Raising a lower bound a few operators at a time: one C–H σ bond and one C–N σ bond of dimethylamine with its N–C3 bond stretched to 3.55 Å

Dimethylamine (C₂H₇N, SMILES CNC, with its heavy atoms numbered from the left), with its N–C3 bond stretched from 1.45 to 3.55 Å. Bond lengths in Å: C3–H9 1.10. We keep 4 electrons in 4 localized RHF/def2-SVP orbitals, and freeze the other 22. Filled in the mean field: 1 = σ(C3–H9), 2 = σ(N–C3). Empty: 3 = σ*(N–C3), 4 = σ*(C3–H9).

Let a_p and b_p remove an up and a down electron from orbital p, and E_pq = a_p†a_q + b_p†b_q. Then H = Σ h_pq E_pq + ½ Σ (pq|rs) (E_pq E_rs − δ_qr E_ps) is defined by these rounded integrals, with h_pq = h_qp and (pq|rs) = (qp|rs) = (rs|pq). Any others are set to zero. That can drop small repulsion integrals, apart from their mean field, which we add to h. With that and the rounding, this H is only a model of the active space. Energies are in millihartree.
h11 = −1919, h22 = −1162, h33 = −1172, h44 = −1052, h12 = −11, h13 = 9, h14 = −91, h23 = 250, h24 = −35, h34 = 36
(11|11) = 695, (11|22) = 280, (11|33) = 319, (11|44) = 629, (22|22) = 365, (22|33) = 386, (22|44) = 275, (33|33) = 424, (33|44) = 316, (44|44) = 624
(12|12) = 16, (13|13) = 20, (14|14) = 150, (23|23) = 204, (24|24) = 13, (34|34) = 17
(11|12) = −10, (11|13) = 9, (11|14) = 6, (11|23) = −151, (11|24) = 28, (22|12) = 13, (22|13) = −12, (22|14) = 46, (22|23) = 34, (22|24) = −5, (22|34) = −5, (33|12) = 12, (33|13) = −11, (33|14) = 66, (33|23) = 18, (33|24) = −6, (44|12) = −12, (44|13) = 9, (44|14) = −8, (44|23) = −148, (44|24) = 24, (44|34) = 6
(12|13) = −18, (12|14) = 17, (12|23) = −6, (12|24) = 7, (12|34) = −11, (13|14) = −9, (13|23) = 4, (13|24) = −9, (13|34) = 14, (14|23) = −44, (14|24) = −12, (14|34) = 9, (23|24) = −10, (23|34) = −12, (24|34) = −12

E₀ is the lowest energy of this finite-basis H for N↑ = 2 up and N↓ = 2 down electrons. Write u_p = a_p†a_p and d_p = b_p†b_p for the occupations. ⟨H⟩ is linear in the moments, the expectation values of normal-ordered products, which make up the reduced density matrices (RDMs). As H is real, we can take the state to be real, so that a product and its adjoint have the same moment. We also average every state over exchanging up and down, so that ⟨d1⟩ = ⟨u1⟩ and so on. Minimizing ⟨H⟩ over all values of the moments that meet a chosen set of necessary conditions is a semidefinite program, and gives a lower bound (the variational 2-RDM method, or bootstrap).

The N-representability conditions that we impose are:
- Sum rules: ⟨(N↑ − 2)X⟩ = ⟨(N↓ − 2)X⟩ = 0, where X is 1, a_p†a_q or b_p†b_q.
- Box bounds: a product of occupations has a moment between 0 and 1, and any other moment is within ±0.5.
- ⟨A†A⟩ ≥ 0 for each single operator A that is a product of one or two creators or annihilators.
- The square O†O has ⟨O†O⟩ ≥ 0 for every real combination O of the operators in a chosen basis, so that their moment matrix ⟨A†B⟩ is positive semidefinite. It has a block for each way of changing N↑ and N↓, up to exchanging them: a†a (with b†b and 1), a†b, aa, ba, a†a†, a†b†, a and a†. Complete blocks give the P (pair), Q (hole pair) and G (particle–hole) conditions.

This H is small enough to diagonalize, so we do that first. To make a trial state, we take the main kets of the exact lowest state, and optimize and round their amplitudes. This trial state, which we don't normalize, gives an upper bound. In its kets, pq creates the singlet pair a_p†b_q† + a_q†b_p†, and pp creates a_p†b_p†.
ψ = 20|11 22⟩ − 13|11 33⟩ − 2|22 44⟩ + |11 34⟩ + |33 44⟩
Its energy is U ≈ −4160.606, and its correlation energy, counted from its first ket, is 147. The orbitals hold 1.98, 1.40, 0.59 and 0.02 electrons, each rounded separately. By the gap we mean U minus the lower bound, and by a gain or loss a rise or fall of the lower bound. We also solve with complete blocks beforehand, and use that bound and E₀ to judge our progress and decide when to stop.

We start from the 49 operators that come nearest to annihilating ψ, and add 12 by a quick search that, after each solve, takes the candidate with the highest estimated gain per operator. That gives this basis:
Block a†a: all but the constant, u1, u2, a2†a3, u3, a4†a2, a4†a3, d1, b2†b1, d2, b3†b1, d3, b4†b2 and b4†b3
Block a†b: all but a2†b1, a2†b3, a3†b2 and a4†b2
Block aa: all but a2a1 and a3a1
Block ba: all but b1a1, b2a1, b3a1, b1a2 and b1a3
Block a†a†: all but a2†a4† and a3†a4†
Block a†b†: all but a2†b2†, a2†b4†, a3†b3†, a3†b4†, a4†b2†, a4†b3† and a4†b4†
Block a: a4
Block a†: a1†
The bound is then −4199.9.

At each step we look for single operators or small groups that would rule out the current minimizer, and shortlist them, mainly by cheap estimates that use ψ. We try each candidate by solving again, and keep the one that raises the bound most per operator. Those that we show or work through are picked afterwards: the winner, and a sample that favours large gains and violations. Choices are made before rounding, and ties or very near ties are broken arbitrarily. Gains, losses and computed bounds follow from the rounded gaps, so a very small gain or loss shows as zero. Moments, matrix entries, weights and other diagnostics are each rounded from unrounded values, so they can disagree in the last digits, or show as zero when small. Numbers are computed in floating point unless they are called proved. Proved bounds are rounded outwards, and the windows between them come from the printed numbers, as do percentages. By the minimizer we mean the optimal moments, taken near their analytic centre if they aren't unique.

The dual solution is a certificate: it writes ⟨H⟩ as the bound plus nonnegative terms, such as weighted squares. A term's slack is its value in ψ, so the slacks add up to the gap and show where the bound, or ψ, falls short. In a tight certificate, an operator's square can therefore have a large weight only if the operator nearly annihilates ψ. A certificate's split into squares isn't unique, so squares that we quote in different places can come from different splits. If a square averages to −v at the minimizer, forcing it up to zero should raise the bound by about kv²/2, where k is its stiffness. A new operator often gains more than that, since it allows other squares too. One extra solve gives the stiffness of every square: 1/k = gᵀ(∇²Φ)⁻¹g, where g is the gradient of that average with respect to the independent moments, and Φ = −μ Σ log det is the interior-point solver's barrier, summed over the blocks and scalar inequalities, at the central path's point with μ = gap/200.

Step 1. The gap is 39.3. We try 40 candidates, and show 10.
Slack in each block or other part of the certificate, leaving out any that rounds to zero: a†a 20.9, a†b 15.0, aa 0.4, ba 1.9, a†a† 0.4, a†b† 0.7.
Terms with most slack, taking at most one from each block: the square of a1†a4 + 0.4 b1†b4 − 0.33 b3†b4 − 0.29 b2†b3 + … with weight 336 has 12; the square of a1†b2 − 0.9 a2†b4 + 0.87 a1†b3 + 0.71 a1†b4 + … with weight 157 has 7.
add | lowest eigenvector of the enlarged matrix | eigenvalue −v | eigenvector's square in ψ | k | kv²/2 | gain
a2†a3 | 0.5 a2†a3 + 0.5 b2†b3 − 0.4 b1†b4 − 0.4 a1†a4 + … | −0.051 | 0.012 | 2300 | 3.0 | 3.6
a2†b1 | 0.6 a2†b4 − 0.4 a1†b2 + 0.4 a3†b4 + 0.3 a2†b1 + … | −0.034 | 0.037 | 2600 | 1.5 | 3.7
a2†b3 | 0.6 a2†b4 − 0.4 a2†b2 + 0.4 a3†b3 + 0.4 a2†b3 + … | −0.029 | 0.036 | 2800 | 1.2 | 2.8
a2†b3, a3†b2 | 0.6 a2†b3 + 0.4 a3†b3 − 0.4 a3†b2 − 0.4 a2†b2 + … | −0.056 | 0.012 | 850 | 1.3 | 7.5
a4†b2 | 0.6 a1†b2 + 0.6 a1†b3 + 0.4 a1†b4 + 0.2 a4†b2 + … | −0.015 | 0.027 | 11000 | 1.2 | 3.1
b2a1 | 0.7 b4a3 − 0.3 b2a2 − 0.3 b3a3 − 0.2 b2a1 + … | −0.019 | 0.035 | 4600 | 0.8 | 1.3
b3a1 | 0.6 b3a4 + 0.5 b4a1 + 0.4 b3a1 − 0.3 b2a4 + … | −0.040 | 0.035 | 3300 | 2.6 | 6.4
b1a3 | 0.6 b4a3 + 0.5 b1a4 + 0.4 b1a3 − 0.3 b4a2 + … | −0.040 | 0.035 | 3300 | 2.6 | 6.4
a2†b2† | 0.6 a2†b3† + 0.6 a3†b2† + 0.4 a2†b2† + 0.3 a1†b1† + … | −0.051 | 0.060 | 770 | 1.0 | 2.3
a2†b2†, a3†b3† | 0.6 a2†b2† + 0.4 a2†b3† + 0.4 a3†b2† + 0.4 a3†b3† + … | −0.12 | 0.005 | 830 | 6.0 | 10.3
We keep b3a1, which takes a pair from σ(C3–H9) and σ*(N–C3).

Step 2. The gap is 32.9. We try 40 candidates, and show 9.
The minimizer has ⟨a2†b3†b2a3⟩ = −0.118 (0.00 in ψ; coefficient 408 in ⟨H⟩, counting every term with this moment), ⟨u3⟩ = 0.350 (0.30 in ψ), ⟨u2⟩ = 0.653, ⟨u2d2⟩ = 0.51, ⟨u2d3⟩ = 0.123, ⟨a2†a3⟩ = 0.028 and ⟨d2a2†a3⟩ = −0.028. For O = a2†b3† + a3†b2† + 0.5 a2†b2†,
⟨O†O⟩ = 2[1 − ⟨u2⟩ − ⟨u3⟩ + ⟨u2d3⟩] + 0.25[1 − 2⟨u2⟩ + ⟨u2d2⟩] + 2⟨a2†b3†b2a3⟩ + 2[⟨d2a2†a3⟩ − ⟨a2†a3⟩] = 0.240 + 0.051 − 0.236 − 0.112 = −0.057, against 0.078 in ψ.
Adding a2†b2† would give the enlarged matrix the lowest eigenvalue −0.031, whose eigenvector's square has stiffness 1600, which suggests a gain of 0.8. It gains 1.9.
Other candidates:
add | eigenvector | −v | in ψ | k | kv²/2 | gain
a2†a3 | 0.4 a2†a3 + 0.4 b2†b3 − 0.4 b1†b4 − 0.4 a1†a4 + … | −0.040 | 0.011 | 4300 | 3.4 | 4.0
d2 | 0.7 b1†b4 + 0.6 a1†a4 − 0.2 b2†b3 − 0.1 d2 + … | −0.0070 | 0.027 | 14000 | 0.3 | 1.0
b3†b1 | 0.7 a2†a4 + 0.3 b1†b2 + 0.3 b1†b4 − 0.2 b3†b1 + … | −0.0082 | 0.037 | 16000 | 0.5 | 1.0
a2†b1 | 0.5 a2†b4 − 0.5 a1†b2 + 0.4 a3†b4 + 0.2 a2†b1 + … | −0.017 | 0.023 | 8200 | 1.2 | 3.7
a3†b2 | 0.9 a1†b4 + 0.4 a2†b4 + 0.2 a3†b2 + 0.2 a1†b1 + … | −0.021 | 0.033 | 5700 | 1.3 | 2.4
b1a1 | 0.8 b4a4 + 0.4 b3a3 + 0.3 b2a2 + 0.2 b1a1 + … | −0.025 | 0.015 | 8600 | 2.7 | 4.1
a2†b2†, a3†b3† | 0.6 a2†b2† + 0.4 a2†b3† + 0.4 a3†b2† + 0.4 a3†b3† + … | −0.10 | 0.004 | 990 | 5.0 | 10.3
a4†b3† | 0.6 a2†b1† − 0.5 a1†b3† + 0.4 a1†b2† − 0.2 a4†b3† + … | −0.020 | 0.027 | 4100 | 0.8 | 1.1
We keep a2†b2† and a3†b3†. To see why a2†b2† and a3†b3† go together, note that a2†b2†|11 33⟩ = a3†b3†|11 22⟩. These kets have amplitudes −13 and 20 in ψ, so they cancel in a2†b2† + 0.65 a3†b3†. Its square averages to 0.0036 in ψ, against 0.30 for a2†b2† alone. The new certificate has a3†b3† in the square of a2†b2† + 0.71 a2†b3† + 0.71 a3†b2† + 0.62 a3†b3† + …, with weight 168, and its cross terms with a3†b3† supply 210 of the coefficient 408 of ⟨a2†b2†b3a3⟩ in ⟨H⟩.

Step 3. The gap is 22.61. We try 32 candidates, and show 6.
Slack by part: a†a 11.1, a†b 6.5, aa 0.1, ba 2.2, a†a† 0.1, a†b† 2.6.
The minimizer has ⟨a1†b2†b4a3⟩ = 0.111 (0.00 in ψ; coefficient −36 in ⟨H⟩), ⟨u2d3⟩ = 0.074 (0.00 in ψ), ⟨u2⟩ = 0.66, ⟨u3⟩ = 0.34, ⟨u4⟩ = 0.032, ⟨u1d4⟩ = 0.005, ⟨a1†b3†b4a2⟩ = −0.005 and ⟨a2†b2†b3a3⟩ = −0.363. For O = a1†b4 − 0.7 a2†b3 + 0.6 a3†b2,
⟨O†O⟩ = [⟨u4⟩ − ⟨u1d4⟩] + 0.49[⟨u3⟩ − ⟨u2d3⟩] + 0.36[⟨u2⟩ − ⟨u2d3⟩] + 1.4⟨a1†b3†b4a2⟩ − 1.2⟨a1†b2†b4a3⟩ + 0.84⟨a2†b2†b3a3⟩ = 0.027 + 0.130 + 0.211 − 0.007 − 0.133 − 0.305 = −0.077, against 0.025 in ψ.
Adding a2†b3 and a3†b2 would give eigenvalue −0.074 and stiffness 540, so we expect 1.5. They gain 2.90, and separately they gain 0.72 and 2.87.
Other candidates:
add | eigenvector | −v | in ψ | k | kv²/2 | gain
u3 | 0.6 a1†a4 + 0.4 b1†b4 + 0.3 a3†a4 + 0.3 u3 + … | −0.028 | 0.027 | 5100 | 2.0 | 2.86
d1 | 0.5 b2†b4 + 0.4 a3†a4 + 0.3 b1†b2 + 0.08 d1 + … | −0.0050 | 0.021 | 14000 | 0.18 | 0.46
b4†b2 | 0.7 a1†a3 − 0.6 b1†b2 + 0.3 b1†b3 − 0.2 b4†b2 + … | −0.015 | 0.023 | 10000 | 1.1 | 1.02
a3†b2 | 0.8 a1†b4 + 0.3 a2†b4 − 0.2 a1†b3 + 0.2 a3†b2 + … | −0.026 | 0.030 | 7400 | 2.5 | 2.87
a4†b4† | 0.9 a1†b1† − 0.2 a1†b2† − 0.2 a2†b1† + 0.2 a4†b4† + … | −0.028 | 0.0070 | 18000 | 7.1 | 6.38
We keep a4†b4†, which puts a pair into σ*(C3–H9). Note that a1†b1†|22 44⟩ = a4†b4†|11 22⟩. These kets have amplitudes −2 and 20 in ψ, so they cancel in a1†b1† + 0.1 a4†b4†. Its square averages to 0.00016 in ψ, against 0.0087 for a1†b1† alone. The new certificate has a4†b4† in the square of a1†b1† + 0.14 a4†b4† − 0.12 a1†b2† − 0.12 a2†b1† + …, with weight 306, and its cross terms with a4†b4† supply 87 of the coefficient 300 of ⟨a1†b1†b4a4⟩ in ⟨H⟩.

Step 4. The gap is 16.23. We try 36 candidates.
Terms with most slack: the square of b1†b4 + 0.92 a1†a4 + 0.41 a2†a4 + 0.37 b2†b4 + … with weight 149 has 3.8; the square of a3†b4 − 0.76 a2†b4 − 0.46 a1†b1 + 0.3 a1†b2 + … with weight 133 has 2.0.
As a check, we then solve for each operator not yet in block a†a, with these gains: the constant → 0.34; u1 → 0.35; u2 → 0.63; a2†a3 → 1.19; u3 → 2.36; a4†a2 → 0.46; a4†a3 → 0.21; d1 → 0.34; b2†b1 → 0.98; d2 → 0.75; b3†b1 → 1.26; d3 → 2.50; b4†b2 → 0.35; b4†b3 → 0.12.
And for each not yet in block a†b: a2†b1 → 0.87; a2†b3 → 0.30; a3†b2 → 1.86; a4†b2 → 0.23.
And for each not yet in block aa: a2a1 → 0.16; a3a1 → 0.54.
And for each not yet in block ba: b1a1 → 2.48; b2a1 → 0.68; b1a2 → 1.15; b1a3 → 0.23.
And for each not yet in block a†a†: a2†a4† → 0.54; a3†a4† → 0.16.
And for each not yet in block a†b†: a2†b4† → 0.99; a3†b4† → 1.44; a4†b2† → 0.99; a4†b3† → 1.44.
The best of these is also the best of our candidates. We keep d3, which counts the down electrons in σ*(N–C3).

Step 5. The gap is 13.73. We try 34 candidates, and show 12.
Slack by part: a†a 7.6, a†b 2.1, aa 0.2, ba 2.0, a†a† 0.2, a†b† 1.6.
(a) The minimizer has ⟨u4d4⟩ = 0.001 (0.009 in ψ), ⟨a1†b1†b4a4⟩ = −0.118 (−0.092 in ψ; coefficient 300 in ⟨H⟩) and ⟨u1d1⟩ = 0.97. For O = b4a4 + 0.1 b1a1,
⟨O†O⟩ = ⟨u4d4⟩ + 0.01⟨u1d1⟩ + 0.2⟨a1†b1†b4a4⟩ = 0.0010 + 0.0097 − 0.0236 = −0.0129, against 0.0002 in ψ.
Adding b1a1 would give eigenvalue −0.014 and stiffness 31000, so we expect 3.0. It gains 2.63.
(b) The minimizer has ⟨a1†b2†b4a3⟩ = 0.08 (0.00 in ψ; coefficient −36 in ⟨H⟩) and ⟨a1†b1†b4a4⟩ = −0.118 (−0.092 in ψ; coefficient 300 in ⟨H⟩). For A = a1†b4, B = a3†b2 and C = a4†b1,
⟨A†A⟩ = ⟨u4⟩ − ⟨u1d4⟩ = 0.0163
⟨A†B⟩ = −⟨a1†b2†b4a3⟩ = −0.079, ⟨B†B⟩ = ⟨u2⟩ − ⟨u2d3⟩ = 0.59
⟨A†C⟩ = −⟨a1†b1†b4a4⟩ = 0.118, ⟨B†C⟩ = −⟨a1†b3†b4a2⟩ = −0.01, ⟨C†C⟩ = ⟨u1⟩ − ⟨u1d4⟩ = 0.98
So O = A + 0.1B − 0.1C has ⟨O†O⟩ = −0.0072, against 0.0072 in ψ.
Adding a3†b2 would give eigenvalue −0.014 and stiffness 22000, so we expect 2.2. It gains 2.26.
Gains from other candidates: u1 and d2 → 3.30; u2 → 0.23; a2†a3 → 1.21; d1 → 0.23; b4†b3 → 0.10; a2†b3 → 0.78; a2†b3 and a3†b2 → 2.29; b1a2 → 0.69; b1a3 → 0.06; a4†b3† → 1.70.
We keep b1a1, which takes a pair from σ(C3–H9). Note that b4a4|22 44⟩ = b1a1|11 22⟩. These kets have amplitudes −2 and 20 in ψ, so they cancel in b4a4 + 0.1 b1a1. Its square averages to 0.00019 in ψ, against 0.0087 for b4a4 alone. The new certificate has b1a1 in the square of b4a4 − 0.43 b4a1 + 0.15 b4a2 + 0.1 b1a1 + …, with weight 273, and its cross terms with b1a1 supply 57 of the coefficient 300 of ⟨a1†b1†b4a4⟩ in ⟨H⟩.

Step 6. The gap is 11.10. We try 31 candidates, and show 7.
The minimizer has ⟨a1†b2†b4a4⟩ = 0.038 (0.00 in ψ; coefficient −48 in ⟨H⟩), ⟨a1†b2†b4a3⟩ = 0.072 (0.00 in ψ; coefficient −36 in ⟨H⟩), ⟨u1d1⟩ = 0.98, ⟨u1d2⟩ = 0.66, ⟨u3d4⟩ = 0.013, ⟨u4d4⟩ = 0.0109, ⟨d1a1†a2⟩ = −0.01, ⟨d4a3†a4⟩ = −0.0022, ⟨a1†b1†b4a3⟩ = 0.019 and ⟨a1†b1†b4a4⟩ = −0.101. For O = b4a4 + 0.5 b4a3 + 0.1 b1a1 − 0.1 b2a1,
⟨O†O⟩ = ⟨u4d4⟩ + 0.25⟨u3d4⟩ + 0.01⟨u1d1⟩ + 0.01⟨u1d2⟩ + ⟨d4a3†a4⟩ + 0.2⟨a1†b1†b4a4⟩ − 0.2⟨a1†b2†b4a4⟩ + 0.1⟨a1†b1†b4a3⟩ − 0.1⟨a1†b2†b4a3⟩ − 0.02⟨d1a1†a2⟩ = 0.0306 (diagonal) − 0.0351 (cross terms) = −0.0045, against 0.0078 in ψ.
Adding b2a1 would give eigenvalue −0.0091 and stiffness 19000, so we expect 0.79. It gains 0.79.
Other candidates:
add | eigenvector | −v | in ψ | k | kv²/2 | gain
a2†a3 | 0.5 b1†b4 + 0.5 a1†a4 − 0.4 a2†a3 − 0.4 b2†b3 + … | −0.018 | 0.0039 | 4100 | 0.66 | 1.44
a2†b3, a3†b2 | 0.7 a1†b4 − 0.5 a2†b3 + 0.4 a3†b2 − 0.1 a4†b1 + … | −0.033 | 0.0059 | 1300 | 0.71 | 1.08
a3†b2 | 0.9 a1†b4 + 0.3 a2†b4 + 0.2 a3†b4 + 0.1 a3†b2 + … | −0.0079 | 0.013 | 23000 | 0.72 | 0.81
b1a2 | 0.6 b3a4 + 0.5 b4a4 + 0.4 b4a3 − 0.1 b1a2 + … | −0.010 | 0.016 | 19000 | 1.0 | 0.90
a3†a4† | 0.7 a1†a4† + 0.6 a2†a3† − 0.3 a1†a3† + 0.03 a3†a4† + … | −0.00077 | 0.0021 | 150000 | 0.04 | 0.12
a4†b3† | 0.6 a2†b1† + 0.4 a2†b2† + 0.4 a1†b2† − 0.1 a4†b3† + … | −0.0090 | 0.012 | 19000 | 0.77 | 1.23
We keep a2†a3, which moves an electron from σ*(N–C3) to σ(N–C3).

Step 7. The gap is 9.66. We try 32 candidates.
Terms with most slack: the square of b1†b4 − 0.47 a3†a4 + 0.27 a1†a4 + 0.17 b2†b4 + … with weight 369 has 3.4; the square of a2†b2† + 0.85 a2†b3† + 0.85 a3†b2† + 0.61 a3†b3† + … with weight 128 has 0.9.
As a check, we then solve for each operator not yet in block a†a, with these gains: the constant → 0.12; u1 → 0.12; u2 → 0.09; u3 → 0.04; a4†a2 → 0.44; a4†a3 → 0.29; d1 → 0.12; b2†b1 → 0.27; d2 → 0.11; b3†b1 → 0.21; b4†b2 → 0.40; b4†b3 → 0.17.
And for each not yet in block a†b: a2†b1 → 0.16; a2†b3 → 0.02; a3†b2 → 0.54; a4†b2 → 0.21.
And for each not yet in block aa: a2a1 → 0.15; a3a1 → 0.35.
And for each not yet in block ba: b2a1 → 0.48; b1a2 → 0.53; b1a3 → 0.02.
And for each not yet in block a†a†: a2†a4† → 0.35; a3†a4† → 0.15.
And for each not yet in block a†b†: a2†b4† → 0.51; a3†b4† → 0.86; a4†b2† → 0.51; a4†b3† → 0.86.
The best of these is also the best of our candidates. We keep a3†b4†, which puts a pair into σ*(N–C3) and σ*(C3–H9).

Step 8. The gap is 8.80. We try 31 candidates, and show 7.
Slack by part: a†a 5.3, a†b 0.5, aa 0.1, ba 0.8, a†a† 0.1, a†b† 2.0.
The minimizer has ⟨d2a2†a3⟩ = −0.016 (0.000 in ψ; coefficient 136 in ⟨H⟩). For A = a2†b3†, B = a3†b2†, C = a2†b4† and D = a2†b2†,
⟨A†A⟩ = 1 − ⟨u2⟩ − ⟨u3⟩ + ⟨u2d3⟩ = 0.00232
⟨A†B⟩ = ⟨a2†b3†b2a3⟩ = −0.00062, ⟨B†B⟩ = 1 − ⟨u2⟩ − ⟨u3⟩ + ⟨u2d3⟩ = 0.0023
⟨A†C⟩ = −⟨a3†a4⟩ + ⟨d2a3†a4⟩ = 0.0254, ⟨B†C⟩ = ⟨a2†b3†b2a4⟩ = −0.0001, ⟨C†C⟩ = 1 − ⟨u2⟩ − ⟨u4⟩ + ⟨u2d4⟩ = 0.286
⟨A†D⟩ = −⟨a2†a3⟩ + ⟨d2a2†a3⟩ = −0.0102, ⟨B†D⟩ = −⟨a2†a3⟩ + ⟨d2a2†a3⟩ = −0.010, ⟨C†D⟩ = −⟨a2†a4⟩ + ⟨d2a2†a4⟩ = 0.001, ⟨D†D⟩ = 1 − 2⟨u2⟩ + ⟨u2d2⟩ = 0.29
So O = A + 0.4B − 0.1C + 0.05D has ⟨O†O⟩ = −0.00073, against 0.0012 in ψ.
Adding a2†b4† would give eigenvalue −0.0015 and stiffness 7400, so we expect 0.01. It gains 0.27.
Other candidates:
add | eigenvector | −v | in ψ | k | kv²/2 | gain
u1, u2, u3 | 0.5 u1 − 0.5 u2 + 0.4 b1†b2 + 0.4 u4 + … | −0.0034 | 0.0051 | 39000 | 0.23 | 0.62
d2 | 0.6 b2†b4 − 0.5 b1†b4 − 0.4 a1†a4 + 0.03 d2 + … | −0.00039 | 0.0053 | 130000 | 0.01 | 0.04
a2†b3, a3†b2 | 0.7 a1†b4 − 0.6 a2†b3 + 0.4 a3†b2 − 0.1 a4†b1 + … | −0.027 | 0.0038 | 1300 | 0.47 | 0.61
a3a1 | 0.9 a4a1 − 0.4 a4a2 + 0.3 a3a2 + 0.1 a3a1 + … | −0.0031 | 0.0020 | 69000 | 0.33 | 0.61
a2†a4† | 0.9 a2†a3† + 0.4 a1†a3† + 0.3 a1†a4† − 0.1 a2†a4† + … | −0.0031 | 0.0020 | 69000 | 0.33 | 0.61
a4†b3† | 0.6 a1†b2† + 0.6 a2†b1† + 0.3 a2†b2† − 0.1 a4†b3† + … | −0.0067 | 0.016 | 21000 | 0.47 | 0.56
We keep a3a1, which takes a pair from σ(C3–H9) and σ*(N–C3). Note that a4a1|11 34⟩ = a3a1|11 33⟩. These kets have amplitudes 1 and −13 in ψ, so they cancel in a4a1 + 0.077 a3a1. Its square averages to 0.000010 in ψ, against 0.0017 for a4a1 alone. The new certificate has a3a1 in the square of a4a1 − 0.22 a4a2 + 0.09 a3a1 − 0.08 a3a2 + …, with weight 462.

Step 9. The gap is 8.19. We try 29 candidates, and show 10.
(a) The minimizer has ⟨a1†b2†b4a3⟩ = 0.07 (0.00 in ψ; coefficient −36 in ⟨H⟩). For A = a1†b4, B = a3†b2 and C = a4†b1,
⟨A†A⟩ = ⟨u4⟩ − ⟨u1d4⟩ = 0.0128
⟨A†B⟩ = −⟨a1†b2†b4a3⟩ = −0.074, ⟨B†B⟩ = ⟨u2⟩ − ⟨u2d3⟩ = 0.69
⟨A†C⟩ = −⟨a1†b1†b4a4⟩ = 0.098, ⟨B†C⟩ = −⟨a1†b3†b4a2⟩ = −0.03, ⟨C†C⟩ = ⟨u1⟩ − ⟨u1d4⟩ = 0.98
So O = A + 0.1B − 0.1C has ⟨O†O⟩ = −0.0043, against 0.0072 in ψ.
Adding a3†b2 would give eigenvalue −0.0065 and stiffness 24000, so we expect 0.51. It gains 0.72.
(b) The minimizer has ⟨a1†b2†b4a3⟩ = 0.07 (0.00 in ψ; coefficient −36 in ⟨H⟩) and ⟨a1†b2†b3a4⟩ = 0.04 (0.00 in ψ; coefficient −176 in ⟨H⟩). For A = a1†b2†, B = a2†b1†, C = a3†b4† and D = a4†b3†,
⟨A†A⟩ = 1 − ⟨u1⟩ − ⟨u2⟩ + ⟨u1d2⟩ = 0.0112
⟨A†B⟩ = ⟨a1†b2†b1a2⟩ = 0.0003, ⟨B†B⟩ = 1 − ⟨u1⟩ − ⟨u2⟩ + ⟨u1d2⟩ = 0.0112
⟨A†C⟩ = ⟨a1†b2†b4a3⟩ = 0.074, ⟨B†C⟩ = ⟨a1†b2†b3a4⟩ = 0.035, ⟨C†C⟩ = 1 − ⟨u3⟩ − ⟨u4⟩ + ⟨u3d4⟩ = 0.70
⟨A†D⟩ = ⟨a1†b2†b3a4⟩ = 0.035, ⟨B†D⟩ = ⟨a1†b2†b4a3⟩ = 0.074, ⟨C†D⟩ = ⟨a3†b4†b3a4⟩ = 0.00, ⟨D†D⟩ = 1 − ⟨u3⟩ − ⟨u4⟩ + ⟨u3d4⟩ = 0.70
So O = A + B − 0.2C − 0.15D has ⟨O†O⟩ = −0.010, against 0.047 in ψ.
Adding a4†b3† would give eigenvalue −0.0076 and stiffness 24000, so we expect 0.69. It gains 0.75.
Gains from other candidates: a4†a2 → 0.50; d1 → 0.09; d2 → 0.07; a2†b3 and a3†b2 → 0.72; b2a1 → 0.27; b1a2 → 0.39; a2†b4† and a4†b2† → 0.49; a4†b2† → 0.34.
We keep a4†b3†, which puts a pair into σ*(N–C3) and σ*(C3–H9).

Step 10. The gap is 7.44. We try 28 candidates, and show 13.
(a) The minimizer has ⟨a1†b2†b4a3⟩ = 0.06 (0.00 in ψ; coefficient −36 in ⟨H⟩). For A = a1†b4, B = a3†b2 and C = a4†b1,
⟨A†A⟩ = ⟨u4⟩ − ⟨u1d4⟩ = 0.0120
⟨A†B⟩ = −⟨a1†b2†b4a3⟩ = −0.063, ⟨B†B⟩ = ⟨u2⟩ − ⟨u2d3⟩ = 0.70
⟨A†C⟩ = −⟨a1†b1†b4a4⟩ = 0.097, ⟨B†C⟩ = −⟨a1†b3†b4a2⟩ = −0.03, ⟨C†C⟩ = ⟨u1⟩ − ⟨u1d4⟩ = 0.99
So O = A + 0.1B − 0.1C has ⟨O†O⟩ = −0.0025, against 0.0072 in ψ.
Adding a3†b2 would give eigenvalue −0.0042 and stiffness 30000, so we expect 0.26. It gains 0.42.
(b) The minimizer has ⟨d1a1†a3⟩ = 0.017 (0.000 in ψ; coefficient 36 in ⟨H⟩). For A = a1†b1†, B = a3†b1†, C = a4†b2† and D = a4†b4†,
⟨A†A⟩ = 1 − 2⟨u1⟩ + ⟨u1d1⟩ = 0.0101
⟨A†B⟩ = −⟨a1†a3⟩ + ⟨d1a1†a3⟩ = 0.00126, ⟨B†B⟩ = 1 − ⟨u1⟩ − ⟨u3⟩ + ⟨u1d3⟩ = 0.0037
⟨A†C⟩ = ⟨a1†b1†b4a2⟩ = −0.0130, ⟨B†C⟩ = ⟨a1†b3†b4a2⟩ = 0.0298, ⟨C†C⟩ = 1 − ⟨u2⟩ − ⟨u4⟩ + ⟨u2d4⟩ = 0.29
⟨A†D⟩ = ⟨a1†b1†b4a4⟩ = −0.0971, ⟨B†D⟩ = ⟨a1†b3†b4a4⟩ = −0.0112, ⟨C†D⟩ = −⟨a2†a4⟩ + ⟨d4a2†a4⟩ = 0.009, ⟨D†D⟩ = 1 − 2⟨u4⟩ + ⟨u4d4⟩ = 0.98
So O = A − 0.8B + 0.1C + 0.1D has ⟨O†O⟩ = −0.0017, against 0.0076 in ψ.
Adding a4†b2† would give eigenvalue −0.0023 and stiffness 29000, so we expect 0.08. It gains 0.33.
Gains from other candidates: u2 → 0.05; a4†a2 → 0.23; a4†a3 → 0.15; b2†b1 → 0.18; b3†b1 → 0.03; a2†b3 and a3†b2 → 0.48; a4†b2 → 0.04; a2a1 → 0.12; b2a1 and b1a2 → 0.36; b1a3 → 0.05; a2†b4† → 0.33.
We keep a3†b2, which moves an electron from σ(N–C3) to σ*(N–C3) and flips its spin.

Step 11. The gap is 7.02. We try 28 candidates, and show 10.
The off-diagonal moments that lower the minimizer's energy most, relative to ψ, are ⟨a1†b2†b3a4⟩ = 0.04 (0.00 in ψ; coefficient −176 in ⟨H⟩), ⟨a2†a3⟩ = −0.005 (0.000 in ψ; coefficient 1000 in ⟨H⟩), ⟨d3a1†a4⟩ = −0.016 (0.000 in ψ; coefficient 264 in ⟨H⟩) and ⟨d2a2†a3⟩ = −0.015 (0.000 in ψ; coefficient 136 in ⟨H⟩).
add | eigenvector | −v | in ψ | k | kv²/2 | gain
u3 | 0.5 u3 − 0.5 d3 + 0.4 b1†b4 − 0.4 a1†a4 + … | −0.0041 | 0.0010 | 2300 | 0.02 | 0.10
b2†b1 | 0.6 a3†a4 + 0.6 b3†b4 − 0.2 b1†b4 − 0.1 b2†b1 + … | −0.0034 | 0.020 | 16000 | 0.09 | 0.22
b3†b1 | 0.7 a1†a4 + 0.5 a2†a4 + 0.2 b1†b4 − 0.05 b3†b1 + … | −0.00040 | 0.0046 | 73000 | 0.01 | 0.05
b4†b3 | 0.5 a1†a4 − 0.4 b1†b2 − 0.4 a1†a2 + 0.1 b4†b3 + … | −0.0013 | 0.0085 | 37000 | 0.03 | 0.13
a2†b3 | 0.8 a1†b4 + 0.5 a2†b3 − 0.3 a3†b2 − 0.1 a2†b4 + … | −0.0064 | 0.0026 | 1800 | 0.04 | 0.06
b1a2, b1a3 | 0.5 b4a4 − 0.5 b2a4 + 0.3 b4a3 − 0.3 b4a2 + … | −0.0023 | 0.010 | 35000 | 0.09 | 0.26
b1a3 | 0.5 b4a2 + 0.5 b2a4 − 0.3 b4a1 − 0.1 b1a3 + … | −0.0015 | 0.0094 | 46000 | 0.05 | 0.13
a2†b4† | 0.6 a2†b3† − 0.5 a1†b1† + 0.4 a1†b3† − 0.1 a2†b4† + … | −0.0024 | 0.0036 | 6100 | 0.02 | 0.28
a2†b4†, a4†b2† | 0.5 a1†b1† − 0.4 a1†b3† − 0.4 a3†b1† − 0.4 a2†b3† + … | −0.0040 | 0.0061 | 16000 | 0.13 | 0.36
a4†b2† | 0.6 a3†b2† − 0.5 a1†b1† + 0.4 a3†b1† − 0.1 a4†b2† + … | −0.0024 | 0.0036 | 6100 | 0.02 | 0.28
We keep a2†b4†, which puts a pair into σ(N–C3) and σ*(C3–H9). Note that a2†b3†|11 34⟩ = −a2†b4†|11 33⟩. These kets have amplitudes 1 and −13 in ψ, so they cancel in a2†b3† − 0.077 a2†b4†. Its square averages to 0.000010 in ψ, against 0.0017 for a2†b3† alone.

Step 12. The gap is 6.74. We try 26 candidates, and show 13.
(a) The minimizer has ⟨a1†b3†b4a2⟩ = 0.04 (0.00 in ψ; coefficient −44 in ⟨H⟩) and ⟨a1†a3†a4a2⟩ = 0.027 (0.000 in ψ; coefficient 132 in ⟨H⟩). For A = a3†a4, B = b3†b4, C = a2†a1 and D = b2†b1,
⟨A†A⟩ = ⟨u4⟩ − ⟨u3u4⟩ = 0.0099
⟨A†B⟩ = ⟨a3†b4†b3a4⟩ = 0.0030, ⟨B†B⟩ = ⟨u4⟩ − ⟨u3u4⟩ = 0.0099
⟨A†C⟩ = ⟨a1†a3†a4a2⟩ = 0.0275, ⟨B†C⟩ = ⟨a1†b3†b4a2⟩ = 0.0385, ⟨C†C⟩ = ⟨u1⟩ − ⟨u1u2⟩ = 0.294
⟨A†D⟩ = ⟨a1†b3†b4a2⟩ = 0.0385, ⟨B†D⟩ = ⟨a1†a3†a4a2⟩ = 0.0275, ⟨C†D⟩ = ⟨a1†b2†b1a2⟩ = 0.003, ⟨D†D⟩ = ⟨u1⟩ − ⟨u1u2⟩ = 0.294
So O = A + B − 0.2C − 0.2D has ⟨O†O⟩ = −0.0032, against 0.045 in ψ.
Adding b2†b1 would give eigenvalue −0.0045 and stiffness 16000, so we expect 0.16. It gains 0.23.
(b) The minimizer has ⟨a1†b3†b4a2⟩ = 0.04 (0.00 in ψ; coefficient −44 in ⟨H⟩). For A = a2†b3, B = a1†b4 and C = a3†b2,
⟨A†A⟩ = ⟨u3⟩ − ⟨u2d3⟩ = 0.295
⟨A†B⟩ = −⟨a1†b3†b4a2⟩ = −0.0385, ⟨B†B⟩ = ⟨u4⟩ − ⟨u1d4⟩ = 0.012
⟨A†C⟩ = −⟨a2†b2†b3a3⟩ = 0.451, ⟨B†C⟩ = −⟨a1†b2†b4a3⟩ = −0.041, ⟨C†C⟩ = ⟨u2⟩ − ⟨u2d3⟩ = 0.701
So O = A + 0.9B − 0.6C has ⟨O†O⟩ = −0.0091, against 0.011 in ψ.
Adding a2†b3 would give eigenvalue −0.0077 and stiffness 1900, so we expect 0.06. It gains 0.09.
Gains from other candidates: u1 → 0.12; u2 → 0.11; a4†a3 → 0.19; a4†a3 and b4†b3 → 0.40; d1 → 0.12; b3†b1 → 0.02; b4†b2 → 0.09; a2a1 → 0.08; b2a1 → 0.07; b2a1 and b1a3 → 0.22; a4†b2† → 0.08.
We keep b2†b1, which moves an electron from σ(C3–H9) to σ(N–C3).

Step 13. The gap is 6.51. We try 27 candidates, and show 8.
Slack by part: a†a 3.7, a†b 0.8, aa 0.2, ba 0.6, a†b† 1.2.
Terms with most slack: the square of a1†a4 + 0.71 b1†b4 − 0.25 a2†a4 − 0.17 b2†b3 + … with weight 287 has 1.7; the square of a1†b4 − 0.29 a2†b4 − 0.21 a1†b1 + 0.16 a1†b2 + … with weight 239 has 0.8; the square of a4†b1† + 0.67 a1†b1† + 0.54 a2†b1† − 0.51 a2†b3† + … with weight 64 has 0.5.
add | eigenvector | −v | in ψ | k | kv²/2 | gain
u1, a4†a3, d2, b4†b3 | 0.4 b1†b2 + 0.4 a1†a2 − 0.3 a1†a4 − 0.3 b1†b4 + … | −0.0039 | 0.011 | 40000 | 0.30 | 1.35
u1, d2 | 0.5 d3 − 0.5 u1 + 0.5 d2 − 0.4 u4 + … | −0.0021 | 0.0013 | 100000 | 0.22 | 0.65
u3 | 0.5 u4 − 0.5 d4 + 0.5 u3 − 0.5 d3 + … | −0.0018 | 0.00052 | 3700 | 0.01 | 0.03
a4†a3 | 0.5 b1†b4 + 0.4 b1†b3 − 0.4 a1†a2 + 0.09 a4†a3 + … | −0.0013 | 0.011 | 69000 | 0.06 | 0.19
a2a1 | a3a2 + 0.3 a4a1 + 0.08 a4a2 + 0.022 a2a1 + … | −0.00030 | 0.00039 | 470000 | 0.02 | 0.07
b2a1, b1a2, b1a3 | 0.7 b4a4 + 0.4 b4a3 + 0.4 b3a4 − 0.2 b4a2 + … | −0.0036 | 0.0095 | 19000 | 0.12 | 0.29
b1a2 | 0.9 b4a4 − 0.3 b1a4 + 0.2 b3a4 − 0.05 b1a2 + … | −0.00095 | 0.0026 | 81000 | 0.04 | 0.12
a4†b2† | 0.6 a2†b3† + 0.6 a3†b2† + 0.3 a1†b3† − 0.09 a4†b2† + … | −0.0012 | 0.0033 | 28000 | 0.02 | 0.11
We keep u1, a4†a3, d2 and b4†b3.

With 17 operators added, the bound is −4165.77 and the gap is 5.16. We stop here, because little is left to gain in this way.

To judge what completing one block would gain, we can add up kv²/2 over the negative eigenvectors that it would have at the last minimizer:
block | lowest eigenvalue | Σ kv²/2 | gain
a†a | −0.0016 | 0.07 | 0.23
a†b | −0.0053 | 0.04 | 0.21
aa | −0.000094 | <0.01 | 0.01
ba | −0.0030 | 0.07 | 0.08
a†a† | −0.000094 | <0.01 | 0.01
a†b† | −0.00081 | 0.02 | 0.08
Completing every block, which gives all of P, Q and G, would leave a gap of 4.66. Adding the T1 and T2 conditions as well, ⟨O†O + OO†⟩ ≥ 0 for every cubic O, would leave 3.03.

To see which of the first 12 choices still matter, we take each out of the final basis in turn:
operators | gain when added | loss if removed now
b3a1 | 6.4 | 0.04
a2†b2†, a3†b3† | 10.3 | 1.79
a4†b4† | 6.38 | 0.11
d3 | 2.50 | 0.91
b1a1 | 2.63 | 0.23
a2†a3 | 1.44 | 0.55
a3†b4† | 0.86 | 0.34
a3a1 | 0.61 | 0.05
a4†b3† | 0.75 | 0.38
a3†b2 | 0.42 | 0.97
a2†b4† | 0.28 | 0.12
b2†b1 | 0.23 | 0.08

The sum-of-squares certificate for the conditions that we chose, rounded to rational numbers and verified in exact arithmetic, proves E₀ ≥ −4165.77. These are some of its main squares:
weight | operator | slack
491 | u4 − 0.68 a1†a4 − 0.65 d3 − 0.61 b1†b4 + … | 1.3
253 | a1†a4 + 0.31 d4 − 0.28 d2 + 0.27 u1 + … | 0.6
245 | b1†b4 + 0.3 d4 − 0.28 a1†a2 − 0.24 d2 + … | 1.4
184 | a2†b2† + 0.63 a3†b3† + 0.42 a2†b3† + 0.4 a3†b2† + … | 0.2
89 | b2a3 + 0.9 b3a2 + 0.82 b3a3 + 0.58 b2a2 + … | 0.1
67 | b4a1 + 0.7 b4a4 + 0.54 b3a3 − 0.33 b1a4 + … | 0.1
Since a1†a4 puts an electron into the nearly full σ(C3–H9), it nearly annihilates ψ, and its square averages to only 0.0087 there.

With the trial state, we have proved −4165.77 ≤ E₀ ≤ −4160.60, a window of 5.17, or 3.5% of ψ's correlation energy. Our earlier diagonalization gave E₀ ≈ −4163.63, so the lower bound is off by 2.14 and the upper by 3.03.